Building the Kantorovich potential of four electrons on 9 sites of a triangular lattice

A finite lattice model has four electrons, at most one per site. Along two unit vectors at 60°, the sites are A (2,0), B (3,0), C (4,0), D (2,1), E (3,1), F (1,2), G (2,2), H (0,3), J (2,3):

   A B C
    D E
   F G
  H   J

The Coulomb pair energy 120/r is rounded to w = 120, 69, 60, 45, 40, 33 at squared distances r² = 1, 3, 4, 7, 9, 13. The mean occupations are ρ = A 0.2, B 0.4, C 0.85, D 0.3, E 0.5, F 0.25, G 0.45, H 0.15, J 0.9. A plan is a mixture of configurations (lists of occupied sites) with these means, and V is the least mean repulsion of any plan. No quantum state with these occupations has less.

The pair energies are
    B   C   D   E   F   G   H   J
A 120  60 120  69  69  60  45  40
B     120 120 120  60  69  40  45
C          69 120  45  60  33  45
D             120 120 120  60  60
E                  69 120  45  69
F                     120 120  69
G                          69 120
H                              60

Given any potential u on the sites, call a configuration's repulsion minus its sum of u its net energy. If c is the lowest of the 126 net energies, averaging gives V ≥ c + Σ u_i ρ_i. Start from the Hartree potential Σ_{j≠i} w_ij ρ_j, rounded: u = A 257, B 315, C 224, D 338, E 340, F 281, G 335, H 209, J 197. The lowest is BEGH, with c = 463 − 315 − 340 − 335 − 209 = −736, so V ≥ −736 + 1068.85 = 332.85.

If every lowest configuration has at most k electrons in a set S, but ρ(S) > k, raising u on S by δ gains δ(ρ(S) − k), until a fuller configuration ties. Each step scans many sets for an S with a large gain. It lists the configurations that are lowest, then one that ties with them soonest and its present net energy.
1. S = CJ has ρ = 1.75 but gets none from BEGH. BEFJ has 1 there, at 432 − 315 − 340 − 281 − 197 = −701, so δ = 35. Now u = (257, 315, 259, 338, 340, 281, 335, 209, 232), c = −736, V ≥ 394.1.
2. S = CEGJ has ρ = 2.7 but gets 2 from BEFJ, BEGH. ACEG has 3 there, at 489 − 257 − 259 − 340 − 335 = −702, so δ = 34. Now u = (257, 315, 293, 338, 374, 281, 369, 209, 266), c = −804, V ≥ 417.9.
3. S = BCDJ has ρ = 2.45 but gets at most 2 from ACEG, BEFJ, BEGH. CDGJ has 3 there, at 474 − 293 − 338 − 369 − 266 = −792, so δ = 12. Now u = (257, 327, 305, 350, 374, 281, 369, 209, 278), c = −828, V ≥ 423.3.
4. S = ACEH has ρ = 1.7 but gets 1 from BEFJ, CDGJ. ACGJ has 2 there, at 385 − 257 − 305 − 369 − 278 = −824, so δ = 4. Now u = (261, 327, 309, 350, 378, 281, 369, 213, 278), c = −832, V ≥ 426.1.
5. S = BCHJ has ρ = 2.3 but gets 2 from ACGJ, BEFJ, CDEJ, CDGJ. BCGH has 3 there, at 391 − 327 − 309 − 369 − 213 = −827, so δ = 5. Now u = (261, 332, 314, 350, 378, 281, 369, 218, 283), c = −842, V ≥ 427.6.
6. S = BCJ has ρ = 2.15 but gets 2 from ACGJ, BCGH, BEFJ, CDEJ, CDGJ. BCGJ has 3 there, at 459 − 332 − 314 − 369 − 283 = −839, so δ = 3. Now u = (261, 335, 317, 350, 378, 281, 369, 218, 286), c = −848, V ≥ 428.05.
7. S = CFHJ has ρ = 2.15 but gets 2 from ACGJ, BCGH, BCGJ, BEFJ, CDEJ, CDGJ. CEFJ has 3 there, at 417 − 317 − 378 − 281 − 286 = −845, so δ = 3. Now u = (261, 335, 320, 350, 378, 284, 369, 221, 289), c = −854, V ≥ 428.5.
8. S = HJ has ρ = 1.05 but gets 1 from ACGJ, BCGH, BCGJ, BEFJ, CDEJ, CDGJ, CEFJ. CDHJ has 2 there, at 327 − 320 − 350 − 221 − 289 = −853, so δ = 1. Now u = (261, 335, 320, 350, 378, 284, 369, 222, 290), c = −855, V ≥ 428.55.

The lowest configurations can now be mixed into ρ, and such a plan attains the bound:
probability | configuration | repulsion | sum of u
0.25 | CDEJ | 69 + 120 + 45 + 120 + 60 + 69 = 483 | 1338
0.2 | ACGJ | 60 + 60 + 40 + 60 + 45 + 120 = 385 | 1240
0.15 | BCGJ | 120 + 69 + 45 + 60 + 45 + 120 = 459 | 1314
0.15 | BEFJ | 120 + 60 + 45 + 69 + 69 + 69 = 432 | 1287
0.1 | BCGH | 120 + 69 + 40 + 60 + 33 + 69 = 391 | 1246
0.1 | CEFJ | 120 + 45 + 45 + 69 + 69 + 69 = 417 | 1272
0.05 | CDHJ | 69 + 33 + 45 + 60 + 60 + 60 = 327 | 1182
Hence V = 0.25·483 + 0.2·385 + 0.15·459 + 0.15·432 + 0.1·391 + 0.1·417 + 0.05·327 = 428.55, which is 105.74 below the mean field, Σ_{i<j} w_ij ρ_i ρ_j ≈ 534.29. Relative to that 105.74, the gap was 91% initially, 10% after step 2, 2.3% after step 4, 0.47% after step 6 and 0.047% after step 7.

Other starting points would have given:
trial potential | u, rounded | lowest | V ≥ | gap
zero | 0, 0, 0, 0, 0, 0, 0, 0, 0 | ACHJ | 283 | 138%
the Fermi–Amaldi potential, 3/4 of Σ_{j≠i} w_ij ρ_j | 192, 236, 168, 253, 255, 210, 251, 156, 148 | AEGH | 355.05 | 70%
the potential of ρ less the one unit of charge nearest the site (its own first) | 166, 243, 206, 254, 280, 191, 269, 139, 185 | BEGH, BEHJ | 409.85 | 18%